Delsarte–Yudin bounds for 47 axes on ℝP² with the harmonic contact repulsion max(0, 1 − r/0.7)²

N = 47 undirected axes in ℝ³ act as classical particles. Two at an angle θ have the distance r = sin θ. The energy E sums max(0, 1 − r/0.7)² over all 1081 pairs, and E₀ is its minimum. Particles may coincide.

Bounds are rounded outwards (lower ones down, upper ones up). Gaps and the slack on the trial come from the printed bounds.

Write max(0, 1 − r/0.7)² as f(t), with t = cos²θ. The zonal polynomials of ℝP² are P₁ = (3t − 1)/2, P₂ = (35t² − 30t + 3)/8, P₃ = (231t³ − 315t² + 105t − 5)/16, P₄ = (6435t⁴ − 12012t³ + 6930t² − 1260t + 35)/128, P₅ = (46189t⁵ − 109395t⁴ + 90090t³ − 30030t² + 3465t − 63)/256, … By the addition theorem, each structure factor S_k = 1 + (2/47) Σ_pairs P_k(t) is a sum of squares. For h = Σ c_k P_k,
E = 1104.5 c₀ − 23.5 h(1) + Σ_pairs (f − h) + 23.5 Σ_(k≥1) c_k S_k,
so E₀ ≥ 1104.5 c₀ − 23.5 h(1) if h ≤ f and c₁, c₂, … ≥ 0. Numerically f = 0.0432 + 0.183 P₁ + 0.221 P₂ + 0.167 P₃ + 0.0913 P₄ + 0.0460 P₅ + 0.0338 P₆ + 0.0304 P₇ + 0.0228 P₈ + … No coefficient with 1 ≤ k ≤ 20 is below −10⁻⁵.

Linear programs find h, and interval arithmetic proves h ≤ f. The dual optimum (uncertified) gives a particle w partners at each contact point t, and its first negative S_k shows the least degree worth trying next. Up to degree 1 nothing beats h = 0 noticeably.
degree | t (w) with w ≥ 0.01 | f(t) | lower bound | next S_k ≤ −0.002 (k ≤ 30) | seconds
2 | 0 (20.4), 0.573 (25.6) | 0, 0.004 | 2.6 | S₃ = −13 | 0.04
3 | 0.11 (29.9), 0.706 (16.1) | 0, 0.051 | 19.2 | S₄ = −11 | 0.06
4 | 0 (12.8), 0.265 (21.3), 0.593 (1.7), 0.787 (10.2) | 0, 0, 0.008, 0.116 | 28.11 | S₅ = −8.1 | 0.05
5 | 0 (10.3), 0.178 (18.3), 0.56 (12), 0.862 (5.5) | 0, 0, 0.003, 0.22 | 29.184 | S₇ = −8.1 | 0.08
7 | 0.028 (15.7), 0.238 (14), 0.561 (10.4), 0.853 (6) | 0, 0, 0.003, 0.205 | 29.256 | S₈ = −1.5 | 0.08
9 | 0 (5.2), 0.057 (12.4), 0.259 (12.5), 0.565 (10), 0.852 (6) | 0, 0, 0, 0.003, 0.203 | 29.297 | S₁₁ = −5.5 | 0.06
12 | 0 (2.8), …, 0.355 (3.9), 0.565 (8.8), 0.657 (0.71), 0.853 (5.9) | 0, …, 0, 0.003, 0.027, 0.205 | 29.390 | S₁₃ = −1.9 | 0.1
30 | 0.009 (5.1), …, 0.542 (7.1), 0.606 (2.4), 0.693 (0.79), 0.855 (5.7) | 0, …, 0.001, 0.011, 0.043, 0.208 | 29.423 | – | 0.1

The best of 300 descents has, numerically, the point group C2h and 26 kinds of site, with t from 5×10⁻⁶ to 0.879. Its S_k start 0.00012, 0.00020, 0.00011, 0.00053, 0.015, 0.12, 0.15, 0.52. Its verified energy gives 29.423 ≤ E₀ ≤ 29.583. Random positions average 46.66, so the correlation energy (the amount that the upper bound saves) is 17.08. Relative to the correlation energy, the gap is 158% at degree 2, 61% at 3, 8.6% at 4, 2.3% at 5, 1.9% at 7, 1.7% at 9, 1.1% at 12 and 0.94% at 30.

A short certificate is exactly
h = 0.03916 + 0.1652 P₁ + 0.1944 P₂ + 0.1341 P₃ + 0.0538 P₄ + 0.0089 P₅ + 0.0009 P₇,
with h ≤ f proved on 20 subintervals. It has h(1) = 0.59646 against f(1) = 1, so E₀ ≥ 29.235. Its slack on the trial is 0.348. From unrounded values, the S_k supply 2.5% of that. The table shares out the rest, assigning the trial's pairs to the nearest local minimum of f − h.
t | P₁, P₂, P₃, P₄, P₅, P₇ | f | h | pairs | share of slack
0.026 | −0.461, 0.28, −0.155, 0.052, 0.033, 0.148 | 0 | −0.00001 | 382 | 6.9%
0.24 | −0.14, −0.273, 0.328, −0.101, −0.164, −0.093 | 0 | −0.00002 | 314 | 17.2%
0.561 | 0.342, −0.352, −0.278, 0.201, 0.262, −0.247 | 0.00286 | 0.00282 | 241 | 49.1%
0.853 | 0.78, 0.36, −0.079, −0.359, −0.39, 0.063 | 0.20455 | 0.20454 | 144 | 24.3%

The same h gives E₀ ≥ 0.01958N² − 0.29823N for every N.
N | lower | upper
45 | 26.229 | 26.567
46 | 27.712 | 28.042
47 | 29.235 | 29.583
48 | 30.797 | 31.156
49 | 32.398 | 32.798